Casimir bounds for a Heisenberg magnet on a graph of nine sites and ten bonds

Site i has spin sᵢ and spin vector Sᵢ (ħ = 1). Enclose the lowest eigenvalue E₀ of
  (a) H = 2S₁·S₂ + 2S₂·S₃ + S₂·S₄ + 2S₃·S₅ + S₄·S₅ + S₄·S₆ + S₅·S₇ + 2S₆·S₇ + S₇·S₈ + S₇·S₉, with all spins 3/2
  (b) H = S₁·S₂ + S₂·S₃ + 2S₂·S₄ + S₃·S₅ + 2S₄·S₅ + 2S₄·S₆ + 2S₅·S₇ + S₆·S₇ + S₇·S₈ + S₇·S₉, with spin 3/2 on sites 1, 5, 6, 7, 8 and 9; 1/2 on sites 2, 3 and 4
  (c) H = 2S₁·S₂ + 2S₂·S₃ + S₂·S₄ + S₃·S₅ + 2S₄·S₅ + S₄·S₆ + 3S₅·S₇ + 2S₆·S₇ + 3S₇·S₈ + 3S₇·S₉, with spin 1 on sites 1, 3 and 5; 1/2 on sites 2, 4, 6, 7, 8 and 9

Bounds are rounded outwards (lower ones down, upper ones up). Percentages come from the rounded numbers as printed.

(a) Giving each term its own lowest eigenvalue, E₀ ≥ −105/2. Larger blocks can do better, and the addition of angular momenta solves some of them.

If the spins of two groups of sites add up to p ≥ q, the scalar product of their spin vectors is at least −q(p + 1). Allowing stars (a site with some of its neighbours), write H as the sum of the left sides in
  S₁·S₂ ≥ −(3/2)·(5/2) = −15/4
  S₂·(S₁ + S₃ + S₄) ≥ −(3/2)·(11/2) = −33/4
  S₃·(S₂ + S₅) ≥ −(3/2)·4 = −6
  S₅·(S₃ + S₄) ≥ −6
  S₆·(S₄ + S₇) ≥ −6
  S₇·(S₅ + S₆ + S₈ + S₉) ≥ −(3/2)·7 = −21/2
The shared terms add up: 1 + 1 = 2 for S₁·S₂, S₂·S₃, S₃·S₅, S₆·S₇. So E₀ ≥ −81/2 = −40.5. Allowing bipartite blocks (two groups with every bond between them) gains nothing.

For an upper bound, take the state with
  S₁ + S₃ + S₄ (spin 9/2) and S₂ + S₅ (spin 3) coupled to spin 3/2 up, with scalar product −33/2 and ⟨S₁ᶻ⟩ = ⟨S₃ᶻ⟩ = ⟨S₄ᶻ⟩ = 11/10, ⟨S₂ᶻ⟩ = ⟨S₅ᶻ⟩ = −9/10
  S₆ + S₈ + S₉ (spin 9/2) and S₇ coupled to spin 3 down, with scalar product −33/4 and ⟨S₆ᶻ⟩ = ⟨S₈ᶻ⟩ = ⟨S₉ᶻ⟩ = −11/8, ⟨S₇ᶻ⟩ = 9/8
In a group of sites at its largest spin p, Sᵢ acts as sᵢ/p times the group's spin, and an inner bond gives sᵢsⱼ. The moments follow from a rule: if spins p and q are coupled to total spin S with Sᶻ = S, the first has the mean z component [S(S+1) + p(p+1) − q(q+1)]/(2S + 2). A bond between separate factors of the state gives ⟨Sᵢᶻ⟩⟨Sⱼᶻ⟩. This gives ⟨H⟩ = 2·(−11/4) + 2·(−11/4) − 11/4 + 2·(−11/4) − 11/4 + (11/10)·(−11/8) + (−9/10)·(9/8) + 2·(−11/4) − 11/4 − 11/4 = −35.525.

Hence −40.5 ≤ E₀ ≤ −35.525, a gap of 14% of the trial energy's depth below the spectrum's mean (at 0).

(b) Term by term, E₀ ≥ −57/2.

Allowing stars, write H as the sum of the left sides in
  S₄·S₆ ≥ −(1/2)·(5/2) = −5/4
  S₂·(S₁ + S₃ + S₄) ≥ −(1/2)·(7/2) = −7/4
  S₄·(S₂ + S₅ + S₆) ≥ −(1/2)·(9/2) = −9/4
  S₅·(S₃ + S₄ + S₇) ≥ −(3/2)·(7/2) = −21/4
  S₇·(S₅ + S₆ + S₈ + S₉) ≥ −21/2
Here 1 + 1 = 2 for S₄·S₆, S₂·S₄, S₄·S₅, S₅·S₇. So E₀ ≥ −21. Allowing bipartite blocks gains nothing.

For an upper bound, take the state with
  S₁ and S₂ coupled to spin 1 down, with scalar product −5/4 and ⟨S₁ᶻ⟩ = −5/4, ⟨S₂ᶻ⟩ = 1/4
  S₅ + S₆ + S₈ + S₉ (spin 6) and S₃ + S₄ + S₇ (spin 5/2) coupled to spin 7/2 up, with scalar product −35/2 and ⟨S₃ᶻ⟩ = ⟨S₄ᶻ⟩ = −7/18, ⟨S₅ᶻ⟩ = ⟨S₆ᶻ⟩ = ⟨S₈ᶻ⟩ = ⟨S₉ᶻ⟩ = 49/36, ⟨S₇ᶻ⟩ = −7/6
This gives ⟨H⟩ = −5/4 + (1/4)·(−7/18) + 2·(1/4)·(−7/18) − 7/8 + 2·(−7/8) + 2·(−7/8) + 2·(−21/8) − 21/8 − 21/8 − 21/8 = −457/24 ≤ −19.0416.

Hence −21 ≤ E₀ ≤ −19.0416, a gap of 10% of the trial energy's depth below the spectrum's mean (at 0). Numerically (uncertified) E₀ ≈ −19.9707, so the lower bound has 53% of the slack.

(c) Term by term, E₀ ≥ −37/2.

Allowing stars, write H as the sum of the left sides in
  S₂·(S₁ + S₃) ≥ −(1/2)·3 = −3/2
  S₂·(S₁ + S₃ + S₄) ≥ −7/4
  S₄·(S₅ + S₆) ≥ −5/4
  S₅·(S₃ + S₄ + S₇) ≥ −1·3 = −3
  S₇·(S₈ + S₉) ≥ −(1/2)·2 = −1
  2S₇·(S₅ + S₆ + S₈ + S₉) ≥ −2·(1/2)·(7/2) = −7/2
Here 1 + 1 = 2 for S₁·S₂, S₂·S₃, S₄·S₅; 1 + 2 = 3 for S₅·S₇, S₇·S₈, S₇·S₉. So E₀ ≥ −12. Allowing bipartite blocks gains nothing.

For an upper bound, take the state with
  S₁ + S₃ (spin 2) and S₂ coupled to spin 3/2 down, with scalar product −3/2 and ⟨S₁ᶻ⟩ = ⟨S₃ᶻ⟩ = −9/10, ⟨S₂ᶻ⟩ = 3/10
  S₄ + S₇ (spin 1) and S₅ + S₆ + S₈ + S₉ (spin 5/2) coupled to spin 3/2 up, with scalar product −7/2 and ⟨S₄ᶻ⟩ = ⟨S₇ᶻ⟩ = −3/10, ⟨S₅ᶻ⟩ = 21/25, ⟨S₆ᶻ⟩ = ⟨S₈ᶻ⟩ = ⟨S₉ᶻ⟩ = 21/50
This gives ⟨H⟩ = 2·(−3/4) + 2·(−3/4) + (3/10)·(−3/10) + (−9/10)·(21/25) + 2·(−7/10) − 7/20 + 3·(−7/10) + 2·(−7/20) + 3·(−7/20) + 3·(−7/20) = −10.496.

Hence −12 ≤ E₀ ≤ −10.496, a gap of 14% of the trial energy's depth below the spectrum's mean (at 0). Numerically E₀ ≈ −11.3782, so the upper bound has 59% of the slack.